Proving Temple's hypothesis for ¹Σ⁺, ³Σ⁺ and ³Π in He₂H₂⁴⁺ (line with spacings R, 2R and R, R = 1.5 bohr)

Two electrons move in the continuum around fixed nuclei: He(1), He(2), H(1) and H(2) lie on a line in that order, with spacings R, 2R and R, where R = 1.5. In atomic units Ĥ = h₁ + h₂ + 1/r₁₂, with h = −∇²/2 − 2/r_He(1) − 2/r_He(2) − 1/r_H(1) − 1/r_H(2). Energies omit the nuclear repulsion, 1/1.5 + 4/1.5 + 2/3 + 2·2/4.5 + 2/6 ≈ 5.222. The point group is C∞v, of whose rotations about the z axis only multiples of 45° are used to sort the states. In each of the sectors ¹Σ⁺ (totally symmetric), ³Σ⁺ and ³Π (transforming like x), the levels are E₀ ≤ E₁ ≤ …, with each multiplet counted once. How much repulsion must a bound on E₁ keep for Temple's inequality to bound E₀?

Bounds are rounded outwards (lower ones and ρ down, upper ones up). Gaps and widths come from the printed numbers, and the gaps are rounded up.

For a normalized ψ of K symmetrized correlated Gaussians, λ = ⟨Ĥ⟩ is an upper bound and r = (Ĥ − λ)ψ is the residual. If λ < ρ ≤ E₁, then (Ĥ − E₀)(Ĥ − ρ) ≥ 0, which gives Temple's E₀ ≥ λ − ‖r‖²/(ρ − λ). Even with half its kinetic energy, h is certified to stay above −7.1. So with T the electrons' kinetic energy and any s > 0, Ĥ + c ≥ (T + s)/2 for c = 14.2 + s/2. Dividing the product by Ĥ + c discounts the residual's short wavelengths, and gives the weighted bound E₀ ≥ λ − μ(ρ + c)/(ρ − λ) for a certified μ ≥ 2⟨r|(T + s)⁻¹|r⟩. Both norms are rounded up far enough to cover the rounding of λ.

The states of h below −1.04 are counted by the eigenvalues above 1 of its Birman–Schwinger kernel. Expanding that in 1540 Sturmians, with a bound on the rest, shows that eigenvalue number 19 is at most 0.96, so there are only 18: 8×σ + 4×π + δ. Gaussian orbitals |i⟩ approximate those, and 5×σ + 2×π more, marked °, allow for correlation. Bounds on their residuals prove h ≥ Σ eᵢ|i⟩⟨i| − 1.04(1 − P), where P projects on all 27. These are the main ones used below, with their radius about the centre of charge, their mean inverse distance from each kind of centre (which shows where they sit) and their e:

orbital | √⟨r²⟩ | ⟨1/r_He(1)⟩ | ⟨1/r_He(2)⟩ | ⟨1/r_H(1)⟩ | ⟨1/r_H(2)⟩ | e
1σ | 1.67 | 1.25 | 1.52 | 0.28 | 0.20 | −4.118
2σ | 1.97 | 1.54 | 1.29 | 0.28 | 0.19 | −3.282
3σ | 2.70 | 0.24 | 0.36 | 1.10 | 0.73 | −2.251
1π | 2.18 | 0.62 | 0.69 | 0.28 | 0.20 | −2.005
4σ | 2.7 | 0.36 | 0.56 | 0.49 | 0.56 | −1.794
5σ | 3.0 | 0.53 | 0.46 | 0.35 | 0.36 | −1.575
2π | 2.8 | 0.40 | 0.41 | 0.40 | 0.29 | −1.468
6σ | 3.5 | 0.59 | 0.52 | 0.24 | 0.21 | −1.399
3π | 3.5 | 0.35 | 0.39 | 0.36 | 0.32 | −1.219
8σ | 3.9 | 0.26 | 0.37 | 0.34 | 0.34 | −1.105
10σ° | 3.5 | 1.17 | 0.51 | 0.28 | 0.42 | −0.650
5π° | 2.9 | 0.90 | 0.61 | 0.25 | 0.20 | −0.607

Without repulsion a configuration has its bare energy, the sum of its e. A state with an electron outside P is only known to lie above −4.118 − 1.04 = −5.158, a ceiling on every bound from these orbitals. Bazley's projection restores part of the repulsion: by Cauchy–Schwarz, 1/r₁₂ is at least the operator that is (Q r₁₂ Q)⁻¹ on a set Q of configurations and 0 elsewhere, so that replacement lowers every level. A bound is set either by an eigenvalue of the matrix inside Q or by something left outside. Q starts from the lowest two configurations. Each later step adds the lowest one outside if that holds the bound down, and otherwise the one that gains most at that step. The first few give a certificate: with their bare energies D on a diagonal and a rounded matrix M ≥ Q r₁₂ Q, completing squares in D + M⁻¹ − x leaves as many negative ones as there are eigenvalues below x. That is done with the exact M⁻¹ and shown rounded, without terms under 0.0005, and rounding M and x can leave it a little below the table's row for the same configurations. The conclusions use each table's last row, and not these short certificates. Each table also shows how far below λ the two bounds on E₀ fall with that ρ, rounded up.

¹Σ⁺ has 13·14/2 (σ⊗σ) + 6·7/2 (π⊗π) + 1·2/2 (δ⊗δ) = 113 configurations. With K = 256 (68 s), λ = −7.2828931, ‖r‖² = 0.0978, s = 2, c = 15.2 and μ = 2.64×10⁻⁶.

added to Q | its bare energy | ρ set by | ρ | ρ − λ | Temple gap | weighted gap
nothing |  | 1σ 2σ | −7.400 | −0.1171069 | no bound | no bound
(1σ)² | −4.118 − 4.118 = −8.236 | 1σ 2σ | −7.400 | −0.1171069 | no bound | no bound
1σ 2σ | −4.118 − 3.282 = −7.400 | (2σ)² | −6.564 | 0.7188931 | 0.137 | 0.0000318
(2σ)² | −3.282 − 3.282 = −6.564 | Q's matrix | −6.435 | 0.8478931 | 0.116 | 0.0000273
1σ 6σ | −4.118 − 1.399 = −5.517 | Q's matrix | −6.424 | 0.8588931 | 0.114 | 0.0000270
1σ 10σ° | −4.118 − 0.650 = −4.768 | Q's matrix | −6.415 | 0.8678931 | 0.113 | 0.0000268
2σ 5σ | −3.282 − 1.575 = −4.857 | Q's matrix | −6.408 | 0.8748931 | 0.112 | 0.0000266
all 113 |  | Q's matrix | −6.322 | 0.9608931 | 0.102 | 0.0000244

In this order it takes two configurations to lift ρ above λ. For the first three, with x = −6.437:

rows of M | rows of M⁻¹, to four decimals | diagonal of D + M⁻¹ − x
1.243  −0.065  −0.356 | 0.8650  0.0363  0.2046 | −0.9340
−0.065  1.043  0.090 | 0.0363  0.9653  −0.0497 | 0.0023
−0.356  0.090  1.489 | 0.2046  −0.0497  0.7235 | 0.5965

The quadratic form is about −0.934(v₁ − 0.039v₂ − 0.219v₃)² + 0.641(v₃ − 0.065v₂)² + 0.0010v₂². Outside Q nothing is below 1σ 3σ at −6.369, so E₁ ≥ −6.437, against the table's −6.435.

³Σ⁺ has 13·12/2 (σ⊗σ) + 6·5/2 (π⊗π) = 93 configurations. With K = 256 (60 s), λ = −6.7715332, ‖r‖² = 0.101, s = 5, c = 16.7 and μ = 2.91×10⁻⁶.

added to Q | its bare energy | ρ set by | ρ | ρ − λ | Temple gap | weighted gap
nothing |  | 1σ 3σ | −6.369 | 0.4025332 | 0.251 | 0.0000747
1σ 2σ | −4.118 − 3.282 = −7.400 | 1σ 3σ | −6.369 | 0.4025332 | 0.251 | 0.0000747
1σ 3σ | −4.118 − 2.251 = −6.369 | Q's matrix | −6.110 | 0.6615332 | 0.153 | 0.0000466
1σ 4σ | −4.118 − 1.794 = −5.912 | Q's matrix | −6.105 | 0.6665332 | 0.152 | 0.0000463
2σ 3σ | −3.282 − 2.251 = −5.533 | Q's matrix | −6.100 | 0.6715332 | 0.151 | 0.0000460
1σ 5σ | −4.118 − 1.575 = −5.693 | Q's matrix | −6.098 | 0.6735332 | 0.150 | 0.0000459
1σ 8σ | −4.118 − 1.105 = −5.223 | Q's matrix | −6.098 | 0.6735332 | 0.150 | 0.0000459
all 93 |  | Q's matrix | −6.095 | 0.6765332 | 0.150 | 0.0000457

Dropping the repulsion already gives ρ > λ. For the first three, with x = −6.105:

rows of M | rows of M⁻¹, to four decimals | diagonal of D + M⁻¹ − x
1.754  −0.100  −0.070 | 0.5718  0.0182  0.0170 | −0.7232
−0.100  3.860  −0.777 | 0.0182  0.2730  0.0670 | 0.0090
−0.070  −0.777  3.186 | 0.0170  0.0670  0.3306 | 0.5236

The quadratic form is about −0.723(v₁ − 0.025v₂ − 0.024v₃)² + 0.524(v₃ + 0.129v₂)² + 0.0008v₂². Outside Q nothing is below 1σ 5σ at −5.693, so E₁ ≥ −6.105.

³Π has 13·6 (σ⊗π) + 6·1 (π⊗δ) = 84 configurations. With K = 256 (98 s), λ = −5.569568, ‖r‖² = 0.130, s = 5, c = 16.7 and μ = 2.33×10⁻⁵. This ψ also reaches ³Φ, which Bazley's bound puts above −5.158.

added to Q | its bare energy | ρ set by | ρ | ρ − λ | Temple gap | weighted gap
nothing |  | 1σ 2π | −5.586 | −0.016432 | no bound | no bound
1σ 1π | −4.118 − 2.005 = −6.123 | 1σ 2π | −5.586 | −0.016432 | no bound | no bound
1σ 2π | −4.118 − 1.468 = −5.586 | 1σ 3π | −5.337 | 0.232568 | 0.559 | 0.001139
1σ 3π | −4.118 − 1.219 = −5.337 | 2σ 1π | −5.287 | 0.282568 | 0.461 | 0.000942
2σ 1π | −3.282 − 2.005 = −5.287 | Q's matrix | −5.264 | 0.305568 | 0.426 | 0.000873
1σ 5π° | −4.118 − 0.607 = −4.725 | Q's matrix | −5.260 | 0.309568 | 0.420 | 0.000862
2σ 3π | −3.282 − 1.219 = −4.501 | Q's matrix | −5.258 | 0.311568 | 0.418 | 0.000856
all 84 |  | Q's matrix | −5.253 | 0.316568 | 0.411 | 0.000843

In this order it takes two configurations to lift ρ above λ. For the first three, with x = −5.264:

rows of M | rows of M⁻¹, to four decimals | diagonal of D + M⁻¹ − x
1.988  −0.210  0.256 | 0.5097  0.0268  −0.0298 | −0.3493
−0.210  3.095  −0.805 | 0.0268  0.3441  0.0738 | 0.0221
0.256  −0.805  3.659 | −0.0298  0.0738  0.2916 | 0.2186

The quadratic form is about −0.349(v₁ − 0.077v₂ + 0.085v₃)² + 0.221(v₃ + 0.324v₂)² + 0.0010v₂². Outside Q nothing is below 2σ 1π at −5.287, so E₁ ≥ −5.287.

Below, E₀ is enclosed by λ and the smallest gap. Separate Ritz calculations bound E₁ from above. The width of E₀'s enclosure is given relative to the ionization energy (the ion's ground energy, from a separate trial function, less this level's upper bound: −4.117 + 7.282 = 3.165 for ¹Σ⁺, −4.117 + 6.771 = 2.654 for ³Σ⁺, −4.117 + 5.569 = 1.452 for ³Π).

sector | leading configurations of E₀ → E₁ (uncertified) | E₀ | width | E₁ | E₁ − E₀
¹Σ⁺ | (1σ)² (94%) → 1σ 2σ (83%) | [−7.2829175, −7.2828931] | 0.00077% | [−6.322, −6.240] | [0.960, 1.043]
³Σ⁺ | 1σ 2σ (99%) → 1σ 3σ (97%) | [−6.7715789, −6.7715332] | 0.0017% | [−6.095, −6.092] | [0.676, 0.680]
³Π | 1σ 1π (95%) → 1σ 2π (84%) | [−5.570411, −5.569568] | 0.058% | [−5.253, −5.235] | [0.316, 0.336]

The second Ritz value of ψ's Gaussians, −6.087 in ³Σ⁺, is above E₁ and would be a false ρ. The lowest triplet is ³Σ⁺, as the same methods give ³Π ≥ −5.570411 and at least −5.158 in every other sector.